Effective mass along ∇z from the ground state's density, in a tetragonal lattice with space group P4₁

In the infinite continuum, H = −∇² + (∇²√ρ)/√ρ has ground state √ρ, where

ρ = 1 + 0.5 C₁ + 0.25 C₂
C₁ = sin x sin z − sin y cos z
C₂ = sin(x + y) sin z + sin(x − y) cos z

The coordinates are the phases of the reciprocal basis vectors, in which ∇² = ∂x² + ∂y² + 0.75∂z². For small k along ∇z the lowest band is φ|k|². Bound φ = m/m*, which is also a mean-field condensate's superfluid fraction at this density.

Bounds are rounded outwards (lower ones down, upper ones up). Percentages come from the printed numbers.

For periodic u, the state √ρ exp(iκ(z + u)) has energy κ²J, where J = ⟨ρ|∇(z + u)|²⟩ is a mean over the cell. The best u is exact to order κ², so φ = min J/0.75. Subdividing the cell proves 0.13 ≤ ρ ≤ 1.87, so φ ≥ 0.13. By Cauchy–Schwarz, any conserved current also gives a lower bound. A uniform one gives φ ≥ 1/⟨1/ρ⟩ ≥ 0.78, and straight streamlines (Leggett) the mean of each line's harmonic mean, φ ≥ 0.81. At fixed z, ρ averages to 1, so no u(z) improves on φ ≤ 1.

Any u has a residual r = ∇·ρ∇(z + u), and correcting it would lower J by exactly ⟨r (−∇·ρ∇)⁻¹ r⟩. Replacing ρ there by its extremes puts the minimum between J − R/0.13 and J − R/1.87, where R = ⟨r (−∇²)⁻¹ r⟩. These twelve waves are needed, with −∇²f = tf:

wave | t | mean square
f₁ = sin x cos z + sin y sin z | 1.75 | 1/2
f₂ = sin(x + y) cos z − sin(x − y) sin z | 2.75 | 1/2
f₃ = cos x + cos y | 1 | 1
f₄ = cos x cos 2z − cos y cos 2z | 4 | 1/2
f₅ = cos x sin 2z − cos y sin 2z | 4 | 1/2
f₆ = cos(2x − y) + cos(x + 2y) | 5 | 1
f₇ = sin x sin y cos 2z | 5 | 1/8
f₈ = cos 2x cos 2z − cos 2y cos 2z | 7 | 1/2
f₉ = cos 2x sin 2z − cos 2y sin 2z | 7 | 1/2
f₁₀ = cos(2x + y) sin 2z − cos(x − 2y) sin 2z | 8 | 1/2
f₁₁ = cos(2x − y) cos 2z − cos(x + 2y) cos 2z | 8 | 1/2
f₁₂ = sin 2x sin 2y sin 2z | 11 | 1/8

∇z·∇C₁ = 0.75 f₁ and ∇z·∇C₂ = 0.75 f₂. So u = 0 has r = 0.375 f₁ + 0.1875 f₂ and R = 0.375²×(1/2)/1.75 + 0.1875²×(1/2)/2.75 ≈ 0.04657, giving 0.522 ≤ φ ≤ 0.967, which gains nothing from below. Next vary u in f₁ and f₂.

−∇·(C₁∇f₁) = −(5/2) f₇ − (7/8) f₉
−∇·(C₂∇f₁) = −(3/8) f₄ − (3/8) f₅ − (1/2) f₆ − (7/8) f₁₀ − (7/8) f₁₁
−∇·(C₁∇f₂) = −(1/4) f₃ − (5/8) f₄ − (5/8) f₅ + (3/4) f₆ − (9/8) f₁₀ − (9/8) f₁₁
−∇·(C₂∇f₂) = −(7/4) f₈ + (11/4) f₁₂

With coefficients c₁ and c₂, J = 0.75 − 0.375 c₁ − 0.1875 c₂ + 0.875 c₁² + 1.375 c₂². Near its minimum, u = 0.21 f₁ + 0.07 f₂ has J ≈ 0.7035 and
r = 0.0075 f₁ − 0.005 f₂ + 0.00875 f₃ + 0.0415625 f₄ + 0.0415625 f₅ + 0.2625 f₇ + 0.030625 f₈ + 0.091875 f₉ + 0.0853125 f₁₀ + 0.0853125 f₁₁ − 0.048125 f₁₂.
Then R ≈ 0.00386 (its largest parts being 45% from f₇, 16% from f₉ and 12% from f₁₀), so 0.898 ≤ φ ≤ 0.936. The best u has the symmetry of ∇z·∇ρ, and all such waves up to a cutoff give:

symmetrized waves in u | J/0.75 ≤ | φ ≥ | φ ≤ | width/(1 − φ) | time
6 with t ≤ 2.75 | 0.938 | 0.898 | 0.936 | 55% | 1 ms
15 with t ≤ 5 | 0.935 | 0.913 | 0.934 | 30% | 0.9 ms
35 with t ≤ 9.75 | 0.9321 | 0.9266 | 0.9317 | 7.4% | 1 ms
84 with t ≤ 16.75 | 0.9313 | 0.9300 | 0.9312 | 1.7% | 2 ms
198 with t ≤ 29 | 0.93102 | 0.93083 | 0.93100 | 0.25% | 5 ms
438 with t ≤ 51.75 | 0.930977 | 0.930955 | 0.930975 | 0.029% | 11 ms

So 1.074142 ≤ m*/m ≤ 1.074166. Second order in ρ − 1 gives 1 − 0.04657/0.75, which is provably too high, by about 10% of 1 − φ. Along ∇x, φ lies in [0.9475, 0.9477], so that direction is lighter.

Changing the modulation gives:

ρ | second order | certified φ
1 + 0.25 C₁ + 0.125 C₂ | 0.9845 | [0.9841, 0.9842]
1 + 0.25 C₂ | 0.9915 | [0.9913, 0.9914]
1 + 0.5 C₁ | 0.9464 | [0.9426, 0.9427]